Is there a complete gap above band 1 of an oblique lattice with plane group p1?

An atom in the infinite continuum has H = −∇² + V with

V = sin x + 1.5 cos y − cos(x − y).

The coordinates are the phases bᵢ·r of the cell's reciprocal basis, so ∇² = ∂x² + 0.5∂x∂y + 1.25∂y², with energies in units of ħ²b₁²/2m. Reciprocal vectors G = (h, j) have integer entries, and |G|² = h² + 0.5hj + 1.25j². Bound Δ = min E₂(k) − max E₁(k), over the whole Brillouin zone of the primitive cell. Γ is the point k = 0.

Bounds are rounded outwards (lower ones down, upper ones up), and squared distances are rounded up. Percentages and bounds on Δ come from the printed numbers, unless marked “before rounding” or “by slope”.

Term by term V ≥ −(1×1 + 1.5×1 + 1×1) = −3.5, and subdividing the cell proves V ≥ v = −3.05. Treated as separate oscillators (uncertified), the wells give Δ ≈ 1.6.

well at (in units of π) | per primitive cell | V | curvatures κ | quanta √(2κ) | lowest level
(1.31, 1.12) | 1 | −3.05 | 1.31, 2.70 | 1.62, 2.32 | −1.08

Symmetry and time reversal leave 1/2 of the zone, a polygon with corners (5/38, −10/19), (−5/38, 10/19), (23/38, −8/19), (15/38, 8/19) and (15/38, −11/19), where |k|² ≤ 35/76. Plane waves up to a cutoff give upper bounds. On the rest H(k) ≥ d(G) = (|G| − |k|max)² − 3.05. If every d exceeds 0.2, subtracting Σ V|G⟩⟨G|V/(d − 0.2) over them (Schur) gives a lower matrix, whose levels below 0.2 are lower bounds at every k. Where a coarse search puts the edges, the two matrices give:

G² up to | waves | least d | E₁ at (1/2, −1/2) | E₂ at (1/2, 0)
4 | 11 | (√4.25 − 0.679)² − 3.05 ≈ −1.1 | ≤ −1.05, no lower bound | ≤ −0.01, no lower bound
7 | 23 | (√8.75 − 0.679)² − 3.05 ≈ 2.1 | [−1.264, −1.243] | [−0.144, −0.117]
17 | 51 | (√18.25 − 0.679)² − 3.05 ≈ 9.9 | [−1.25173, −1.25165] | [−0.12666, −0.12664]

With 51 waves, the symmetry points and corners show that Δ ≤ −0.12 + 1.26 = 1.14:

k | levels for V = 0 | E₁ | E₂
Γ | 0, 1 (×2) | [−1.28, −1.27] | [0.08, 0.09]
(1/2, 0) | 1/4 (×2) | [−1.27, −1.26] | [−0.13, −0.12]
(0, 1/2) | 5/16 (×2) | [−1.27, −1.26] | [0.07, 0.08]
(1/2, −1/2) | 7/16 (×2) | [−1.26, −1.25] | [−0.08, −0.07]
(5/38, −10/19) | 0.33 (×2) | [−1.27, −1.26] | [0.03, 0.04]
(23/38, −8/19) | 0.46 (×3) | [−1.26, −1.25] | [−0.08, −0.07]

In between, use that H(k) − |k|² is affine in k. Cut the domain into six cells and freeze the lowest state of each centre. Its energy is at least E₁ and convex in k, so the corners prove E₁ ≤ −1.02:

corners | top Ritz value there
(0, 0), (−5/38, 10/19), (15/38, 8/19) | −1.13, −1.18, −1.13
(5/38, −10/19), (0, 0), (5/19, −1/19) | −1.11, −1.23, −1.22
(5/38, −10/19), (23/38, −8/19), (5/19, −1/19) | −1.15, −1.17, −1.17
(5/38, −10/19), (23/38, −8/19), (15/38, −11/19) | −1.19, −1.17, −1.24
(5/19, −1/19), (0, 0), (15/38, 8/19) | −1.23, −1.20, −1.08
(5/19, −1/19), (23/38, −8/19), (15/38, 8/19) | −1.23, −1.05, −1.02

For E₂, cut the domain afresh, and in each cell add to the lower matrix a large multiple of the projector on the centre's lowest state. That has rank one, so the least eigenvalue μ is still at most E₂. For any point c, μ − |k − c|² is concave in k, so its least value at the corners bounds the whole cell. With rounded entries this gives E₂ ≥ −0.31:

corners | μ there | c | squared distance to c | least difference
(0, 0), (−5/38, 10/19), (15/38, 8/19) | 0.03, 0.03, −0.17 | (0.28, 0.3) | 0.24, 0.19, 0.04 | −0.21
(5/38, −10/19), (0, 0), (5/19, −1/19) | 0.00, 0.08, −0.07 | (0.21, −0.24) | 0.12, 0.10, 0.06 | −0.13
(5/38, −10/19), (23/38, −8/19), (5/19, −1/19) | −0.05, −0.14, −0.05 | (0.41, −0.37) | 0.13, 0.04, 0.13 | −0.18
(5/38, −10/19), (23/38, −8/19), (15/38, −11/19) | −0.02, −0.14, −0.08 | (0.48, −0.45) | 0.15, 0.02, 0.04 | −0.17
(5/19, −1/19), (0, 0), (15/38, 8/19) | −0.05, 0.02, −0.15 | (0.27, 0.29) | 0.15, 0.22, 0.05 | −0.20
(5/19, −1/19), (23/38, −8/19), (15/38, 8/19) | −0.08, −0.09, −0.09 | (0.5, 0) | 0.07, 0.22, 0.22 | −0.31

Conversely, E₁ ≥ −1.251725 at (1/2, −1/2) and E₂ ≤ −0.126640 at (1/2, 0), so Δ ≤ 1.125085. The slack is the distance to that, as a share of its size. Now bisect the worst cell repeatedly, each half keeping its parent's bound if that is better. Here the corner values and distances aren't rounded. For comparison, the last column uses only that √(E + 3.05) has slope at most 1 in k, with at least as many cells.

cells | max E₁ ≤ | min E₂ ≥ | Δ ≥ | slack | time | Δ ≥, by slope
3 + 3 | −0.74 | −0.50 | 0.24 | 79% | 15 ms | −3.31
6 + 6 | −1.02 | −0.30 | 0.72 | 36% | 40 ms | −1.82
24 + 24 | −1.209 | −0.139 | 1.070 | 4.9% | 0.2 s | −0.09
100 + 100 | −1.2479 | −0.1267 | 1.1212 | 0.35% | 0.8 s | 0.59
400 + 100 | −1.251652 | −0.126659 | 1.124993 | 0.0082% | 1.7 s | 0.89

So 1.124993 ≤ Δ ≤ 1.125085, and the gap is complete. Before rounding, the cutoff's uncertainty in the two levels behind the upper bound makes up nearly all of this interval. Discarding the cells whose bounds rule them out puts the minimum within 0.018 of (1/2, 0), up to symmetry. The oscillator estimate is about 1.4 times the gap.

The same proof at other depths gives:

V scaled by | max E₁ | min E₂ | Δ
0.25 | [0.14, 0.15] | [0.29, 0.30] | [0.14, 0.16]
0.5 | [−0.28, −0.27] | [0.22, 0.24] | [0.49, 0.52]
0.75 | [−0.75, −0.74] | [0.08, 0.09] | [0.82, 0.84]
1 | [−1.251725, −1.251652] | [−0.126659, −0.126640] | [1.124993, 1.125085]